Spin conditions in density-matrix bounds: BeC⁺, (5e, 8o)

The bond length is set to 1.59 Å. H is the Coulomb Hamiltonian of 5 electrons in the 8 natural orbitals of a CASSCF/cc-pVDZ solution, averaged equally over ⁴A₂ and ²B₁, with 2 inner orbitals (2 a₁) kept full. This finite model is defined by its integrals in double precision, and its lower bounds say nothing about the continuum.

Orbitals (C2v labels; main atomic weights; outer means beyond the valence shells):
1 (a₁): σ; C 2s 70%, Be 2s 15%
2 (a₁): σ on C; C 2p 66%, C 2s 23%
3 (b₁), 4 (b₂): C 2pπ
5 (a₁): σ*; Be 2s 53%, C 2p 20%, non-valence 23%
6 (b₁): π*; Be 2p 69%, C 2p 12%, non-valence 19%
7 (b₂): π*; Be 2p 63%, C 2p 9%, non-valence 28%
8 (a₁): partly outer C sσ

The determinant Φ with occupations |21110000⟩ and unpaired spins up lies at −52.0279 hartree. E is H's lowest quartet eigenvalue, in millihartree (mEh) from there, and −E will be called the correlation energy. How much does each way of imposing the spin tighten the lower bound, and can the bounds order the quartet and the doublet of this H?

Energy bounds are rounded outwards (lower ones down, upper ones up). The gaps and percentages that follow come from the printed numbers.

⟨H⟩ is linear in the one- and two-electron density matrices (the moments), so its minimum under conditions that every state obeys is a lower bound, here certified in interval arithmetic. The minimizing moments are called the optimum. With annihilators a, occupations n = a†a and their total N, ⟨B†B⟩ ≥ 0 for any linear combination B of monomials aa (D), a†a† (Q) or a†a (G). For aaa (T1) or a†aa (T2), the three-electron terms cancel in ⟨B†B + BB†⟩ ≥ 0. T2′ is ⟨B†B + CC†⟩ ≥ 0, where C is of type a†aa and B adds single annihilators to it.

Full CI (144 ⁴A₂ functions) gives a state Ψ with the leading weights |21110000⟩ 0.957, |12100010⟩ 0.0045, |10120010⟩ 0.0042, |21000110⟩ 0.0037, |12010100⟩ 0.0035, |10210100⟩ 0.0034 and occupations 1.967, 0.989, 0.989, 0.991, 0.019, 0.019, 0.019, 0.007. Ψ proves E ≤ −53.310 and is numerically exact, so a lower bound's gap to that is its own slack. The lowest doublet (²B₁, led by |22100000⟩ 0.895, |20120000⟩ 0.043) is at most −17.368 and the lowest sextet (⁶B₂, led by |11110100⟩ 0.981, |10111100⟩ 0.0092) is at most 464.2.

With only ⟨X(N − 5)⟩ = 0, for X = 1 or a†a, every spin is admitted. ⟨X(S_z − 3/2)⟩ = 0 admits every S ≥ 3/2. ⟨S²⟩ = 15/4 on spin-averaged moments admits mixtures, such as 5/8 doublet and 3/8 sextet (5/8×3/4 + 3/8×35/4 = 15/4). Those trial states give 5/8×(−17.368) + 3/8×464.2 ≈ 163.2, which is above E, so this mixture does no harm. One can also fix ⟨S²⟩ together with any S_z of the quartet. In the top component, S_z = 3/2, which is Ψ's and has 4 ↑ and 1 ↓ electrons, ⟨S₋S₊⟩ = 15/4 − 3/2×5/2 = 0, so ⟨XS₊⟩ = 0 as well.

Lower bounds on E, with gaps over the correlation energy (– was not run):
imposed | moments | DQG | DQG+T1 | DQG+T1+T2′ | seconds | ⟨S²⟩ at DQG
no spin | 352 | −76.3 (43%) | −73.02 (37%) | −54.848 (2.9%) | 0.09/0.2/1.3 | 3.31
S², averaged | 352 | −70.15 (32%) | −66.16 (24%) | −54.842 (2.9%) | 0.09/0.2/1.3 | 3.75
S_z = 3/2 alone | 876 | −55.124 (3.4%) | −53.971 (1.2%) | – | 0.5/1 | 3.75
S², S_z = 1/2 | 876 | −67.86 (27%) | −63.53 (19%) | – | 0.5/0.9 | 3.75
S², S_z = 3/2, S₊ | 876 | −55.075 (3.3%) | −53.969 (1.2%) | −53.328 (0.034%) | 0.6/1.0/6.9 | 3.75

The top component closes 90% of the averaged DQG gap.

Even in the top component, the DQG optimum violates T1, for example on orbitals 2 [σ on C], 4 [C 2pπ] and 7 [π*]. For B = a₇↑a₄↑a₂↑ (braces are anticommutators), {B†, B} = n₂↑n₄↑n₇↑ + (1−n₂↑)(1−n₄↑)(1−n₇↑) = 1 − n₂↑ − n₄↑ − n₇↑ + n₂↑n₄↑ + n₂↑n₇↑ + n₄↑n₇↑ has the mean 0.0005 in Ψ, but −0.0009 in that optimum. Alone, this inequality gives E ≥ −55.060, closing 0.8% of the gap.

There too, the DQG optimum violates T2, for example on orbitals 4 [C 2pπ] and 7 [π*]. For B = a†₄↓a₇↑a₄↑, {B†, B} = n₄↑(1−n₄↓)n₇↑ + (1−n₄↑)n₄↓(1−n₇↑) = n₄↓ − n₄↑n₄↓ + n₄↑n₇↑ − n₄↓n₇↑ has the mean 0.0007 in Ψ, but −0.0008 in that optimum. Alone, this inequality gives E ≥ −55.044, closing 1.8% of the gap.

With averaged moments, the DQG optimum violates T1, for example on orbitals 1 [σ], 2 [σ on C], 4 [C 2pπ] and 7 [π*]. Take B₁ = a₇↓a₄↑a₂↑ and B₂ = a₄↓a₄↑a₁↑.
rounded mean of | averaged Ψ | DQG
{B₁†, B₁} = n₂↑n₄↑n₇↓ + (1−n₂↑)(1−n₄↑)(1−n₇↓) = 1 − n₂↑ − n₄↑ − n₇↓ + n₂↑n₄↑ + n₂↑n₇↓ + n₄↑n₇↓ | 0.3303 | 0.3318
{B₂†, B₂} = n₁↑n₄↑n₄↓ + (1−n₁↑)(1−n₄↑)(1−n₄↓) | 0.0054 | 0.0010
{B₁†, B₂} = [n₄↑ + (1−n₄↑)]a†₂↑a†₇↓a₄↓a₁↑ = a†₂↑a†₇↓a₄↓a₁↑ | −0.0228 | −0.0323
In the last column the cross term's size exceeds the Cauchy–Schwarz limit √(0.3318×0.0010) = 0.0182. For B = B₁ + 7B₂, ⟨B†B + BB†⟩ = 0.3318 + 49×0.0010 − 14×0.0323 = −0.0714, against 0.2757 in the averaged Ψ.

The doublet is bounded with averaged moments and ⟨S²⟩ = 3/4. With the top component's bounds and the two trial energies, that encloses its height above the quartet.
conditions | doublet ≥ | at least | at most
DQG | −45.8 | −45.8 − (−53.310) = 7.510 | −17.368 − (−55.075) = 37.707
DQG+T1 | −41.7 | −41.7 − (−53.310) = 11.610 | −17.368 − (−53.969) = 36.601
DQG+T1+T2′ | −19.58 | −19.58 − (−53.310) = 33.730 | −17.368 − (−53.328) = 35.960
DQG proves that the quartet is the lower of the two in these orbitals, and the last rung pins the splitting to a width of 2.230, or 6.2% of the trial energies' difference.